Moment hierarchy for the spin-1/2 Heisenberg model on the NbO net

Spins 1/2 sit on the infinite NbO net (a cubic net of square-planar sites). Its 3D cell has three sites (A1 to A3), and A2(−1,−1,0) is A2 shifted by (−1,−1,0) cells. Each cell's six bonds are equivalent, with J = 1: A1–A2, A1–A2(−1,−1,0), A1–A3(−1,0,0), A1–A3(0,0,1), A2–A3, A2–A3(0,1,1).
H = Σ J Sᵢ·Sⱼ counts each bond once, with ħ = 1. Bound the ground-state energy per site, e.

Bounds and proved ranges are rounded outwards (lower ends down, upper ends up), and a tiny safety margin can shift even round values. Gaps and percentages come from the printed numbers.

Let c be the mean of ⟨S·S⟩ over the bonds. Then e = 2c. Squares give a first bound. Their four-spin terms cancel by S×S = iS, and an unbonded pair is given its extreme S·S.
Let S be A1's spin, and L the sum over A2, A2(−1,−1,0), A3(−1,0,0), A3(0,0,1). For U = −3S − 0.5 L + iS×L and V = 1.5 + S·L,
  0 ≤ U†·U + V² = 9 + 10S·L + L².
On average S·L = 4c and L² ≤ 6, so 40c ≥ −15.
Multiplying by 0.05 gives e ≥ −0.7500.

Any state bounds e from above. These repeat a unit along the given cell vectors, perhaps with commuting or disjoint gates on top, so that interval arithmetic can evaluate them on the infinite lattice.
optimized unit | repeated by | e ≤
six unentangled spins | (1,1,0) (1,0,1) (0,1,1) | −0.5 + 10⁻⁶
six spins with 12 commuting gates exp(−iθSᶻSᶻ), one a bond, in local axes | (1,1,0) (1,0,1) (0,1,1) | −0.6394
one 12-site cluster | (1,1,2) (1,−1,0) (0,1,−1) | −0.5927
one 12-site cluster joined by three 4-site gates | (1,2,1) (1,0,1) (1,0,−1) | −0.6391

The matrix ⟨P†Q⟩ over any list of operators is positive semidefinite in every state. A ground state averaged over symmetries keeps its energy, so entries can be equated under translations and 48 point operations, and many vanish or coincide by spin symmetries and time reversal. Optimizing over the remaining entries, or moments, is a semidefinite program, whose dual certificate is verified in interval arithmetic. The list is centred on A1, with 1 included, and reach is the sum of an operator's sites' distances from the centre, in bonds. For example, with A1, A2, A3(−1,0,0) as sites 0 to 2, the matrix's real part, summed over components, includes
P \ Q | S₀ | S₁ | S₂ | iS₀×S₁ | iS₀×S₂
S₀ | 3/4 | c | c | −c | −c
S₁ | c | 3/4 | ⟨S₁·S₂⟩ | c | 0
S₂ | c | ⟨S₁·S₂⟩ | 3/4 | 0 | c
iS₀×S₁ | −c | c | 0 | 3/8 − (1/2)c | (1/2)⟨S₁·S₂⟩
iS₀×S₂ | −c | 0 | c | (1/2)⟨S₁·S₂⟩ | 3/8 − (1/2)c

rung | operators added (how many) | moments | e ≥ | relative gap to −0.6394 | seconds
1 | Sᵢ to reach 1 (5) | 3 | −1.5001 | 135% | <0.1
2 | Sᵢ to reach 4 (95) | 53 | −1.5001 | 135% | <0.1
3 | Sᵢ·Sⱼ on bonds to reach 7 (128) | 146 | −1.0001 | 56% | 0.4
4 | Sᵢ×Sⱼ on bonds to reach 5 (52) | 226 | −0.6973 | 9.1% | 0.7
5 | rank-2 SᵢSⱼ on bonds to reach 7 (128) | 332 | −0.6973 | 9.1% | 1
6 | products of spins two steps apart to reach 4 (222) | 1160 | −0.6859 | 7.3% | 5
7 | three-spin products to reach 3 (72) | 1337 | −0.6796 | 6.3% | 6
8 | Sᵢ·Sⱼ on bonds to reach 9 (252); Sᵢ×Sⱼ on bonds to reach 9 (252); rank-2 SᵢSⱼ on bonds to reach 9 (252); three-spin products to reach 5 (120) | 2185 | −0.6738 | 5.4% | 33
Rank 2 is the symmetric traceless part of the tensor product, and pairs two steps apart get all three products. Three-spin products live on connected triples, as Sᵢ(Sⱼ·Sₖ) and Sᵢ·(Sⱼ×Sₖ). The levels of a four-arm star require 4c ≥ −1.5, but rungs 1, 2 and 3 have −3.000, −3.000 and −2.000. Rung 4 has −1.395.

Starting from rung 7's −0.6796, each group of operators is either dropped or extended by one shell, and the extensions' gains were used to choose rung 8:
operators | e ≥ if dropped | next reach (how many) | moments | e ≥ if extended
Sᵢ | −0.6877 | 5 (171) | 1516 | −0.6781
Sᵢ·Sⱼ on bonds | −0.6797 | 9 (252) | 1526 | −0.6796
Sᵢ×Sⱼ on bonds | −0.6867 | 7 (128) | 1337 | −0.6761
rank-2 SᵢSⱼ on bonds | −0.6796 | 9 (252) | 1897 | −0.6796
products of spins two steps apart | −0.6841 | 6 (702) | 2446 | −0.6746
three-spin products | −0.6859 | 5 (120) | 1625 | −0.6765
Dropping Sᵢ costs most, 0.0081 or 20% of that rung's gap. Of the extensions that were run, that of products of spins two steps apart gains most, 0.005 or 12% of that rung's gap. Adding Sᵢ·Sⱼ on bonds gained 0.5 at first, but only 0.0001 of that is lost by dropping them now.

Rung 8 raises the −0.7500 worked out above to −0.6738, with a separate certificate that isn't printed. So −0.6738 ≤ e ≤ −0.6394, which is 0.1394 to 0.1738 below the unentangled state's −0.5. Quantum Monte Carlo on 1536 sites at temperature 1/40 gives an uncertified −0.6550 ± 0.0001, 55% of the way from the lower bound to the upper. Minimizing and maximizing a mean under rung 7 and e ≤ −0.6394 bounds it too.
symmetry-averaged mean | rung 8, uncertified | proved range
S·S on A1–A3 (2 steps) | 0.193 | 0.100 to 0.239
S·S on A1–A1(1,1,0) (2 steps) | 0.189 | 0.083 to 0.240
S·S on A1–A1(1,0,0) (3 steps) | −0.187 | −0.269 to −0.042
S·S on A1–A3(0,1,0) (3 steps) | −0.180 | −0.260 to −0.033
S·S on A1–A1(0,1,1) (4 steps) | 0.182 | ≥ −0.045

At other values of the spin S, rung 7 and a state with commuting gates, its repeating unit and angles chosen afresh for each row, give these bounds, beside the rung's uncertified means, all divided by S²:
S | e/S² ≥ | e/S² ≤ | relative gap | c | S·S on A1–A3
1 | −2.3349 | −2.2649 | 3.1% | −1.17 | 0.88
3/2 | −2.2168 | −2.1734 | 2.0% | −1.11 | 0.92
2 | −2.1601 | −2.1288 | 1.5% | −1.08 | 0.94
5/2 | −2.1269 | −2.1024 | 1.2% | −1.06 | 0.95
3 | −2.1051 | −2.0850 | 0.96% | −1.05 | 0.96